Li²⁺ in a spherical cavity with a screening cloud: hypervirial bounds

In atomic units, H = −½∇² − 3/r + 1.5 − (1/18)r² acts in the 3D continuum region r < 3, with ψ = 0 at r = 3. The terms after the first two are the potential of a uniform cloud of charge −3 that fills the ball. Use moments of the density to locate E, the lowest level with ℓ = 2, and its force on the wall at r = R = 3, meaning −∂E/∂R at fixed potential. Levels are counted within that sector.

Bounds, including intermediate ones, are rounded outwards (lower ones down, upper ones up). Gaps come from the printed numbers.

With r = 3x and e = 18E, u = r × (radial function) obeys −u″ + Qu = eu, where Q = 6/x² − 18/x + 27 − 9x². Let ∫u² dx = 1 and w = u′(1)². For g(0) = 0, the commutator with g∂ + ∂g gives ⟨Dg⟩ = g(1)w, where Dg = ½g‴ + 2(e − Q)g′ − Q′g. So
  g = x: w = 2e + 18⟨1/x⟩ − 54 + 36⟨x²⟩
  g = x²: w = 4e⟨x⟩ − 12⟨1/x⟩ + 54 − 108⟨x⟩ + 54⟨x³⟩
  g = x³: w = 6e⟨x²⟩ − 21 + 90⟨x⟩ − 162⟨x²⟩ + 72⟨x⁴⟩
  g = x⁴: w = 8e⟨x³⟩ − 24⟨x⟩ + 126⟨x²⟩ − 216⟨x³⟩ + 90⟨x⁵⟩
  g = x⁵: w = 10e⟨x⁴⟩ − 18⟨x²⟩ + 162⟨x³⟩ − 270⟨x⁴⟩ + 108⟨x⁶⟩
  g = x⁶: w = 12e⟨x⁵⟩ + 198⟨x⁴⟩ − 324⟨x⁵⟩ + 126⟨x⁷⟩
  g = x⁷: w = 14e⟨x⁶⟩ + 33⟨x⁴⟩ + 234⟨x⁵⟩ − 378⟨x⁶⟩ + 144⟨x⁸⟩
  g = x⁸: w = 16e⟨x⁷⟩ + 84⟨x⁵⟩ + 270⟨x⁶⟩ − 432⟨x⁷⟩ + 162⟨x⁹⟩
If Dg > 0 inside and g(1) ≤ 0, the two sides have opposite signs, so no level has that e. Dg is linear in e, so checking two energies excludes all between. The windows below are placed knowing the levels, from local-energy bounds.

The terms 1.5 − (1/18)r² are at least 1. Removing the wall at r = 3 lowers every level, to the Coulomb level n = 2 + 1 = 3, so E ≥ −3²/(2·3²) + 1 = 0.5000. The search therefore starts at e = 9.

g = x − 3x² + 2x³ has g(1) = 0 and
  x·Dg = e(2x − 12x² + 12x³) + 54 − 258x + 504x² − 288x³ − 162x⁴ + 144x⁵.
At e = 9 that is 54 − 240x + 396x² − 180x³ − 162x⁴ + 144x⁵, which stays above 3.6 on 0 < x < 1, coming closest near x = 0.69.
At e = 14 that is 54 − 230x + 336x² − 120x³ − 162x⁴ + 144x⁵, which stays above 1.2 on 0 < x < 1, coming closest near x = 0.62.
This excludes 9 ≤ e ≤ 14.

g = x − 4x³ + 3x⁴ has g(1) = 0 and
  x·Dg = e(2x − 24x³ + 24x⁴) + 18 + 30x − 432x² + 1062x³ − 648x⁴ − 288x⁵ + 270x⁶.
At e = 14 that is 18 + 58x − 432x² + 726x³ − 312x⁴ − 288x⁵ + 270x⁶, which stays above 3.7 on 0 < x < 1, coming closest near x = 0.63.
At e = 17 that is 18 + 64x − 432x² + 654x³ − 240x⁴ − 288x⁵ + 270x⁶, which stays above 0.78 on 0 < x < 1, coming closest near x = 0.65.
This excludes 14 ≤ e ≤ 17.

g = 3x − 20x² + 110x³ − 242x⁴ + 215x⁵ − 66x⁶ has g(1) = 0 and
  x·Dg = e(6x − 80x² + 660x³ − 1936x⁴ + 2150x⁵ − 792x⁶) + 294 − 3552x + 17868x² − 52074x³ + 86022x⁴ − 63198x⁵ − 396x⁶ + 23220x⁷ − 8316x⁸.
At e = 17 that is 294 − 3450x + 16508x² − 40854x³ + 53110x⁴ − 26648x⁵ − 13860x⁶ + 23220x⁷ − 8316x⁸, which stays above 1.3 on 0 < x < 1, coming closest near x = 0.32.
At e = 22 that is 294 − 3420x + 16108x² − 37554x³ + 43430x⁴ − 15898x⁵ − 17820x⁶ + 23220x⁷ − 8316x⁸, which stays above 0.2 on 0 < x < 1, coming closest near x = 0.62.
This excludes 17 ≤ e ≤ 22.

g = x − 9x² + 123x³ − 828x⁴ + 2363x⁵ − 3214x⁶ + 2083x⁷ − 519x⁸ has g(1) = 0 and
  x·Dg = e(2x − 36x² + 738x³ − 6624x⁴ + 23630x⁵ − 38568x⁶ + 29162x⁷ − 8304x⁸) + 126 − 3123x + 31914x² − 166752x³ + 561168x⁴ − 1196787x⁵ + 1410642x⁶ − 672300x⁷ − 180756x⁸ + 299952x⁹ − 84078x¹⁰.
At e = 37 that is 126 − 3049x + 30582x² − 139446x³ + 316080x⁴ − 322477x⁵ − 16374x⁶ + 406694x⁷ − 488004x⁸ + 299952x⁹ − 84078x¹⁰, which stays above 0.75 on 0 < x < 1, coming closest near x = 0.73.
At e = 45 that is 126 − 3033x + 30294x² − 133542x³ + 263088x⁴ − 133437x⁵ − 324918x⁶ + 639990x⁷ − 554436x⁸ + 299952x⁹ − 84078x¹⁰, which stays above 2.9 on 0 < x < 1, coming closest near x = 0.80.
This excludes 37 ≤ e ≤ 45.

Local-energy bounds show that the lowest level is the only one between e = 22 and 37, with the next Δ ≈ 42.7 higher. For each degree of g, linear programs extend chains of excluded windows inwards from those two values until the steps become small, each aimed part of the way to the known level and checked exactly. On what is left, any g with g(1) = 1 puts w between the extremes of Dg.
degree | new windows | e ≥ | e ≤ | gap/Δ | w ≥ | w ≤ | seconds
4 | 0 | 22 | 37 | 0.35 | 34 | 69 | 0.07
6 | 4 | 22 | 37 | 0.35 | 37 | 69 | 0.1
8 | 20 | 25.51 | 26.27 | 0.018 | 43.0 | 44.8 | 0.5
10 | 16 | 25.801 | 25.855 | 0.0013 | 43.73 | 43.86 | 0.5
12 | 14 | 25.8391 | 25.8433 | 9.8e-5 | 43.8249 | 43.8343 | 0.7
The best of these give 1.43550 ≤ E ≤ 1.43574, and the force w/(2R³) = w/54 lies between 0.81157 and 0.81175.

The eigenfunction has e ≈ 25.84, ⟨1/x⟩ ≈ 1.789, ⟨x⟩ ≈ 0.6040 and ⟨x²⟩ ≈ 0.3875 (uncertified), so the first relation reads w ≈ 51.68 + 32.20 − 54.00 + 13.95 ≈ 43.8.